Anticommutation bounds for Ising bonds with mixed axes on a sawtooth chain of 5 triangles

With Pauli matrices X, Y, Z on 11 sites, H is the sum of
2XᵢXⱼ on i–j = 4–5, 5–7, 7–8
ZᵢZⱼ on i–j = 3–4, 8–9
2YᵢYⱼ on i–j = 1–2, 1–3, 2–3, 3–5, 5–6, 6–7, 7–9, 9–10, 9–11, 10–11
Bound its lowest eigenvalue E₀.

Bounds, including those on the stars' eigenvalues, are rounded outwards (lower ones down, upper ones up). Percentages come from the printed bounds.

The 15 terms alone give E₀ ≥ −13×2 − 2×1 = −28. If strings P anticommute in pairs, (Σ cP)² = Σ c². Split H into such groups, and add up their minima:
  2X₄X₅ + Z₃Z₄ + 2Y₃Y₅ ≥ −3
  2X₅X₇ + 2Y₅Y₆ ≥ −√8
  2X₇X₈ + Z₈Z₉ + 2Y₇Y₉ ≥ −3
  the 7 terms left, one by one, ≥ −14
So E₀ ≥ −2×3 − √8 − 7×2 ≥ −22.829.

Halving some terms between two groups does better:
  2X₄X₅ + 0.5Z₃Z₄ + 2Y₃Y₅ ≥ −√8.25
  X₅X₇ + 2Y₅Y₆ ≥ −√5
  X₅X₇ + 2Y₆Y₇ ≥ −√5
  2X₇X₈ + 0.5Z₈Z₉ + 2Y₇Y₉ ≥ −√8.25
  0.5Z₃Z₄ + 2Y₂Y₃ ≥ −√4.25
  0.5Z₈Z₉ + 2Y₉Y₁₀ ≥ −√4.25
  the 4 terms left, one by one, ≥ −8
So E₀ ≥ −2×√8.25 − 2×√5 − 2×√4.25 − 4×2 ≥ −22.340.

Or split H into stars, each with half of each of one site's bonds. Their lowest eigenvalues are at least −2 for {1,2,6,10,11}, −3.042 for {3,9}, −1.119 for {4,8} and −2.829 for {5,7}, so E₀ ≥ −23.98.

From above, take a stabilizer state with Y₁Y₃ = Y₂Y₃ = Y₃Y₅ = Y₅Y₆ = Y₆Y₇ = Y₇Y₉ = Y₉Y₁₀ = Y₁₀Y₁₁ = −1. Then Y₁Y₂ = Y₁Y₃·Y₂Y₃ = +1 (frustrated) and Y₉Y₁₁ = Y₉Y₁₀·Y₁₀Y₁₁ = +1 (frustrated). The other 5 terms average 0, as each anticommutes with one of these (X₄X₅ with Y₃Y₅, X₅X₇ with Y₃Y₅, X₇X₈ with Y₆Y₇, Z₃Z₄ with Y₁Y₃, Z₈Z₉ with Y₇Y₉). So E₀ ≤ −8×2 + 2×2 = −12.

A Lanczos vector on 2048 states certifies E₀ ≤ −13.97985. Relative to that upper bound, the groups are 60% off, the stars 72% and the stabilizer state 14%. A moment bound minimizes ⟨H⟩ requiring only ⟨O†O⟩ ≥ 0, for O in the span of 1 and:
  the 33 single Paulis (19 moments after symmetry): E₀ ≥ −22.001, 57% off
  the 15 terms, knowing only which anticommute (Lovász): E₀ ≥ −22.153, 58% off
  the terms, with their true products (41 moments): E₀ ≥ −14.382, 2.9% off
  + all strings on a site or bond (91 moments): E₀ ≥ −14.099, 0.85% off
  + products of touching terms (138 moments, 0.2 s): E₀ ≥ −13.9845, 0.033% off
  + products of any two terms (309 moments, 0.6 s): E₀ ≥ −13.97986, <0.001% off

Uncertified means of each type of term:
term | Lovász | last relaxation | a ground state
XX | −0.596 | −0.522 | −0.522
ZZ | −0.152 | −0.358 | −0.358
YY | −0.913 | −0.507 | −0.507